Particular solutions in a convex triangle

The vertices are A(0, 0), B(9, 1) and C(1, 8), anticlockwise. Enclose the lowest eigenvalues of the continuum −∇² with hard walls.

Bounds are rounded outwards (lower ones down, upper ones up), and the relative error ε is rounded up.

In polar coordinates about a corner, with θ = 0 on the next side and continuous across the polygon, write [ν] = J_ν(0.813r) sin νθ. If ν is a multiple of 180°/angle, this vanishes on both adjacent sides. The sum u of the terms below solves −∇²u = 0.813²u exactly, and is fitted to be small on the walls. Every fit starts from an accurate finite-element estimate of the level.

corner | angle | terms | r, θ at (3, 3) | value there
A | 76.53° | 1.76[2.352] + 0.11[4.704] + 0.88[7.056] | 4.243, 38.7° | 0.8134
B | 47.53° | 0.25[3.787] + 0.07[7.575] | 6.325, 22.8° | 0.1015
C | 55.94° | 0.21[3.218] − 0.07[6.436] | 5.385, 28.9° | 0.0895

side | u at its midpoint, corner by corner | proved bound on its size along the side
AB | 0.0037 | 0.0066
BC | 0.0040 | 0.019
CA | 0.0041 | 0.0069

On the disc of radius 2.4 about (3, 3), the angular mean of u is 1.004 J₀(0.813r), whose square integrates to 1.004²π×2.4²(J₀² + J₁²), with J₀ = 0.252 and J₁ = 0.579 at the rim. So ‖u‖ ≥ 2.69. Then ε = (wall maximum)√area/‖u‖ ≤ 0.019√35.5/2.69 ≤ 0.043, and Moler–Payne puts a level between 0.813²/(1 ± ε), in [0.633, 0.691]. It is λ₁, since finite elements prove λ₂ ≥ 1.39. Longer sums, with the wavenumber refitted, give:

terms | relative error ε | lower | upper | time
8 | 0.013 | 0.652 | 0.670 | 50 ms
16 | 0.00043 | 0.66089 | 0.66147 | 80 ms
24 | 9.2×10⁻⁵ | 0.66111 | 0.66124 | 0.1 s
32 | 2.1×10⁻⁵ | 0.661163 | 0.661192 | 0.2 s
40 | 8.3×10⁻⁶ | 0.661172 | 0.661184 | 0.2 s
48 | 4.3×10⁻⁶ | 0.6611750 | 0.6611808 | 0.2 s

With one corner left out and all 24 terms placed at the others, ε is 0.00054 without A (ν = 2.352), 2.1×10⁻⁵ without B (ν = 3.787) and 1.5×10⁻⁵ without C (ν = 3.218).

Higher levels are enclosed in the same way, and numbered by finite-element bounds on their neighbours.

level | the one before ≤ | the next ≥ | ε, 48 terms | enclosure
2 | 0.662 | 1.65 | 1.8×10⁻⁵ | 1.404851 to 1.404903
3 | 1.41 | 2.35 | 2.1×10⁻⁵ | 1.672396 to 1.672467
4 | 1.68 | 2.74 | 4.8×10⁻⁵ | 2.39255 to 2.39279